Density-matrix bounds for guanidine (CH₅N₃) as the C–N2 bond stretches, (6e, 6o)

The model geometry is C1, with these bond lengths in Å: C–N1 1.38; C–N2 1.39; C–N3 1.27; N1–H1 1.01; N1–H2 1.01; N2–H3 1.01; N2–H4 1.01; N3–H5 1.01. Angles: N2–C–N1 114°, N3–C–N1 119°, H1–N1–C 116°, H2–N1–C 112°, H3–N2–C 117°, H4–N2–C 116°, H5–N3–C 114°. Dihedrals: N2–C–N1–H1 32°, N3–C–N1–H1 −148°, H2–N1–C–N2 166°, H3–N2–C–N1 22°, H4–N2–C–N1 161°, H5–N3–C–N1 −175°. From there C–N2 is set to r = 1.2, 1.39, 1.7, 2, 2.4, 2.8 and 3.5 Å, the pieces moving rigidly. At each point H is the Coulomb Hamiltonian of 6 electrons in the 6 natural orbitals of a singlet CASSCF/6-31G solution, with 13 inner orbitals kept full. This finite model is defined by its integrals in double precision, and its lower bounds say nothing about the continuum.

Orbitals at 1.39 Å (main atomic weights):
1: σ(C–N1, C–N2); N1 2p 26%, C 2s 24%, N2 2p 24%
2: σ(C–N1, C–N2); C 2p 39%, N2 2p 25%, N1 2p 24%
3: π(C–N3); N3 2p 64%, C 2p 33%
4: π*(C–N3); C 2p 53%, N3 2p 34%
5: σ*(C–N1, C–N2); C 2s 36%, C 2p 17%, N2 2p 16%
6: σ*(C–N1, C–N2); C 2p 51%, N1 2p 15%, N2 2p 13%

E(r) is H's lowest singlet eigenvalue, in millihartree (mEh) from −204.025 hartree. The correlation energy will mean its depth below the restricted Hartree–Fock solution of H that is reached from Φ, the closed-shell determinant of these orbitals with most weight in that state. How do the lower bounds hold up along this path, and do MP2 or coupled cluster fall below them?

Energy bounds are rounded outwards (lower ones down, upper ones up), and MP2, CCSD and CCSD(T) energies towards E. The bounds' gaps, and the percentages that follow, come from the printed numbers.

⟨H⟩ is linear in the one- and two-electron density matrices (the moments), so its minimum under conditions that every state obeys is a lower bound, here certified in interval arithmetic. The minimizing moments are called the optimum. With annihilators a, occupations n = a†a and their total N, ⟨B†B⟩ ≥ 0 for any linear combination B of monomials aa (D), a†a† (Q) or a†a (G). For aaa (T1) or a†aa (T2), the three-electron terms cancel in ⟨B†B + BB†⟩ ≥ 0. The moments are spin-invariant, and obey the sum rules ⟨X(N − 6)⟩ = ⟨XS_z⟩ = 0 for X = 1 or a†a.

Full CI gives the trial state Ψ, which is numerically exact, so the gaps below are the lower bounds' own slack.
r | natural occupations | weight of Φ | correlation energy | E ≤
1.2 Å | 1.99 1.98 1.95 0.05 0.02 0.01 | 0.96 | 51.6 | −9.863
1.39 Å | 1.99 1.98 1.94 0.06 0.02 0.01 | 0.95 | 61.9 | −62.515
1.7 Å | 1.98 1.96 1.93 0.07 0.04 0.02 | 0.93 | 77.4 | −31.210
2 Å | 1.98 1.92 1.89 0.11 0.08 0.02 | 0.90 | 94.5 | 21.042
2.4 Å | 1.98 1.92 1.67 0.33 0.08 0.02 | 0.79 | 134 | 68.720
2.8 Å | 1.98 1.92 1.32 0.68 0.08 0.01 | 0.63 | 195 | 81.117
3.5 Å | 1.98 1.92 1.09 0.91 0.08 0.01 | 0.52 | 256 | 81.722

Lower bounds, with each gap as a share of the correlation energy:
r | DQ | DQG | DQG+T1 | DQG+T1+T2
1.2 Å | −60.7 (99%) | −12.88 (5.8%) | −10.137 (0.53%) | −9.876 (0.025%)
1.39 Å | −143.1 (130%) | −66.68 (6.7%) | −62.955 (0.71%) | −62.547 (0.052%)
1.7 Å | −136.2 (136%) | −36.33 (6.6%) | −31.895 (0.89%) | −31.285 (0.097%)
2 Å | −91.9 (120%) | 15.27 (6.1%) | 20.079 (1.0%) | 20.920 (0.13%)
2.4 Å | −42.9 (83%) | 62.29 (4.8%) | 67.476 (0.93%) | 68.592 (0.096%)
2.8 Å | −34.8 (59%) | 74.79 (3.2%) | 80.110 (0.52%) | 81.031 (0.044%)
3.5 Å | −40.7 (48%) | 75.82 (2.3%) | 80.979 (0.29%) | 81.658 (0.025%)
mean seconds | 0.05 | 0.1 | 0.2 | 1.3

Next is the DQG optimum, uncertified. An eigenvalue is the least value of a condition's mean square over B with coefficients of norm 1 (– if above −10⁻⁵).
r | DQG gap | largest difference from Ψ's occupations | T1 eigenvalue | T2 eigenvalue | gap closed by T1
1.2 Å | 3.017 | 0.0021 | −0.0022 | −0.0034 | 91%
1.39 Å | 4.165 | 0.0032 | −0.0034 | −0.0052 | 89%
1.7 Å | 5.12 | 0.0051 | −0.0054 | −0.0087 | 87%
2 Å | 5.772 | 0.0074 | −0.0076 | −0.013 | 83%
2.4 Å | 6.43 | 0.0099 | −0.011 | −0.019 | 81%
2.8 Å | 6.327 | 0.010 | −0.013 | −0.023 | 84%
3.5 Å | 5.902 | 0.010 | −0.014 | −0.024 | 87%

At 1.39 Å, Ψ has the leading weights |222000⟩ 0.954, |220200⟩ 0.029, |112011⟩ 0.0060 (digits are occupations of that point's natural orbitals, in order). The DQG optimum violates T2, for example on orbitals 1 [σ(C–N1, C–N2)], 3 [π(C–N3)], 4 [π*(C–N3)] and 5 [σ*(C–N1, C–N2)]. Take B₁ = a†₁↓a₃↓a₃↑ and B₂ = a†₅↑a₄↑a₃↑ (braces are anticommutators).
rounded mean of | Ψ | DQG
{B₁†, B₁} = (1−n₁↓)n₃↑n₃↓ + n₁↓(1−n₃↑)(1−n₃↓) = n₁↓ − n₁↓n₃↑ − n₁↓n₃↓ + n₃↑n₃↓ | 0.0358 | 0.0366
{B₂†, B₂} = n₃↑n₄↑(1−n₅↑) + (1−n₃↑)(1−n₄↑)n₅↑ | 0.0009 | −0.0004
{B₁†, B₂} = [n₃↑ + (1−n₃↑)]a†₃↓a†₅↑a₄↑a₁↓ = a†₃↓a†₅↑a₄↑a₁↓ | −0.0042 | −0.0073
The last column's −0.0004 for B₂ is already impossible, and the cross term makes it worse. For B = B₁ + 3B₂, ⟨B†B + BB†⟩ = 0.0366 − 9×0.0004 − 6×0.0073 = −0.0108, against 0.0187 in Ψ. Alone, this 2×2 block gives E ≥ −66.14, closing 13% of the gap.

That optimum also violates T1, for example on orbitals 1 [σ(C–N1, C–N2)], 3 [π(C–N3)] and 4 [π*(C–N3)]. For B = a₄↓a₃↑a₁↑, {B†, B} = n₁↑n₃↑n₄↓ + (1−n₁↑)(1−n₃↑)(1−n₄↓) = 1 − n₁↑ − n₃↑ − n₄↓ + n₁↑n₃↑ + n₁↑n₄↓ + n₃↑n₄↓ has the mean 0.0002 in Ψ, but −0.0014 in that optimum. Alone, this inequality gives E ≥ −66.46, closing 5.3% of the gap.

At 2.4 Å, where the DQG gap is largest in mEh, Ψ has the leading weights |222000⟩ 0.794, |220200⟩ 0.154, |202020⟩ 0.031. The DQG optimum violates T2, for example on orbitals 2 [π(C–N3)], 3 [σ(C–N2)], 4 [σ*(C–N2)] and 5 [π*(C–N3)]. Take B₁ = a†₅↓a₄↑a₂↓ and B₂ = a†₅↓a₅↑a₃↓.
rounded mean of | Ψ | DQG
{B₁†, B₁} = n₂↓n₄↑(1−n₅↓) + (1−n₂↓)(1−n₄↑)n₅↓ = n₅↓ + n₂↓n₄↑ − n₂↓n₅↓ − n₄↑n₅↓ | 0.187 | 0.183
{B₂†, B₂} = n₃↓n₅↑(1−n₅↓) + (1−n₃↓)(1−n₅↑)n₅↓ | 0.005 | 0.002
{B₁†, B₂} = [(1−n₅↓) + n₅↓]a†₂↓a†₄↑a₅↑a₃↓ = a†₂↓a†₄↑a₅↑a₃↓ | −0.025 | −0.036
In the last column the cross term's size exceeds the Cauchy–Schwarz limit √(0.183×0.002) = 0.019. For B = B₁ + 4B₂, ⟨B†B + BB†⟩ = 0.183 + 16×0.002 − 8×0.036 = −0.073, against 0.067 in Ψ. Alone, this 2×2 block gives E ≥ 62.73, closing 6.8% of the gap.

That optimum also violates T1, for example on orbitals 2 [π(C–N3)], 3 [σ(C–N2)], 4 [σ*(C–N2)] and 5 [π*(C–N3)]. Take B₁ = a₄↑a₂↓a₂↑ and B₂ = a₅↑a₃↓a₂↑.
rounded mean of | Ψ | DQG
{B₁†, B₁} = n₂↑n₂↓n₄↑ + (1−n₂↑)(1−n₂↓)(1−n₄↑) = 1 − n₂↑ − n₂↓ − n₄↑ + n₂↑n₂↓ + n₂↑n₄↑ + n₂↓n₄↑ | 0.187 | 0.182
{B₂†, B₂} = n₂↑n₃↓n₅↑ + (1−n₂↑)(1−n₃↓)(1−n₅↑) | 0.004 | 0.002
{B₁†, B₂} = [n₂↑ + (1−n₂↑)]a†₂↓a†₄↑a₅↑a₃↓ = a†₂↓a†₄↑a₅↑a₃↓ | −0.025 | −0.036
In the last column the cross term's size exceeds the Cauchy–Schwarz limit √(0.182×0.002) = 0.019. For B = B₁ + 4B₂, ⟨B†B + BB†⟩ = 0.182 + 16×0.002 − 8×0.036 = −0.074, against 0.051 in Ψ. Alone, this 2×2 block gives E ≥ 62.64, closing 5.4% of the gap.

At 3.5 Å, Ψ has the leading weights |222000⟩ 0.518, |220200⟩ 0.429, |202020⟩ 0.020. The DQG optimum violates T2, for example on orbitals 2 [π(C–N3)], 3 [mixed], 4 [σ*(C–N2)] and 5 [π*(C–N3)]. Take B₁ = a†₅↓a₄↑a₂↓ and B₂ = a†₅↓a₅↑a₃↓.
rounded mean of | Ψ | DQG
{B₁†, B₁} = n₂↓n₄↑(1−n₅↓) + (1−n₂↓)(1−n₄↑)n₅↓ = n₅↓ + n₂↓n₄↑ − n₂↓n₅↓ − n₄↑n₅↓ | 0.454 | 0.456
{B₂†, B₂} = n₃↓n₅↑(1−n₅↓) + (1−n₃↓)(1−n₅↑)n₅↓ | 0.007 | 0.001
{B₁†, B₂} = [(1−n₅↓) + n₅↓]a†₂↓a†₄↑a₅↑a₃↓ = a†₂↓a†₄↑a₅↑a₃↓ | −0.041 | −0.056
In the last column the cross term's size exceeds the Cauchy–Schwarz limit √(0.456×0.001) = 0.021. For B = B₁ + 6B₂, ⟨B†B + BB†⟩ = 0.456 + 36×0.001 − 12×0.056 = −0.180, against 0.214 in Ψ. Alone, this 2×2 block, the better of two tried, gives E ≥ 76.09, closing 4.6% of the gap.

MP2, CCSD (iterated from the CISD amplitudes) and CCSD(T) are floating-point values for the same H, on the restricted Hartree–Fock solution that Φ relaxes to. A value below a lower bound is marked with the first rung that shows it. A ? means that the printed bounds do not decide. Unmarked values lie above E.
r | HOMO–LUMO gap (hartree) | MP2 | CCSD | CCSD(T)
1.2 Å | 0.76 | 7.1 | −9.816 | −9.858
1.39 Å | 0.74 | −41.7 | −62.421 | −62.502
1.7 Å | 0.72 | −3.6 | −31.026 | −31.189
2 Å | 0.64 | 57.7 | 21.31 | 21.040 ?
2.4 Å | 0.43 | 128.0 | 69.15 | 68.52 < DQG+T1+T2
2.8 Å | 0.28 | 168.3 | 81.73 | 80.30 < DQG+T1+T2
3.5 Å | 0.18 | 163.4 | 82.59 | 80.17 < DQG+T1
CCSD(T) is below this H's exact energy at 2.4 Å, 2.8 Å and 3.5 Å, at 3.5 Å by at least 81.658 − 80.17 = 1.488 mEh (0.58% of the correlation energy).

One point's lower bound and another's upper bound enclose E(3.5 Å) − E(1.39 Å), which the trial energies put at 144.237.
conditions | at least | at most | width over that
DQG | 75.82 − (−62.515) = 138.335 | 81.722 − (−66.68) = 148.402 | 7.0%
DQG+T1 | 80.979 − (−62.515) = 143.494 | 81.722 − (−62.955) = 144.677 | 0.82%
DQG+T1+T2 | 81.658 − (−62.515) = 144.173 | 81.722 − (−62.547) = 144.269 | 0.067%
DQG proves that 1.39 Å is the lowest of these points in this orbital space, whereas DQ cannot rule out 1.7 Å or 2 Å.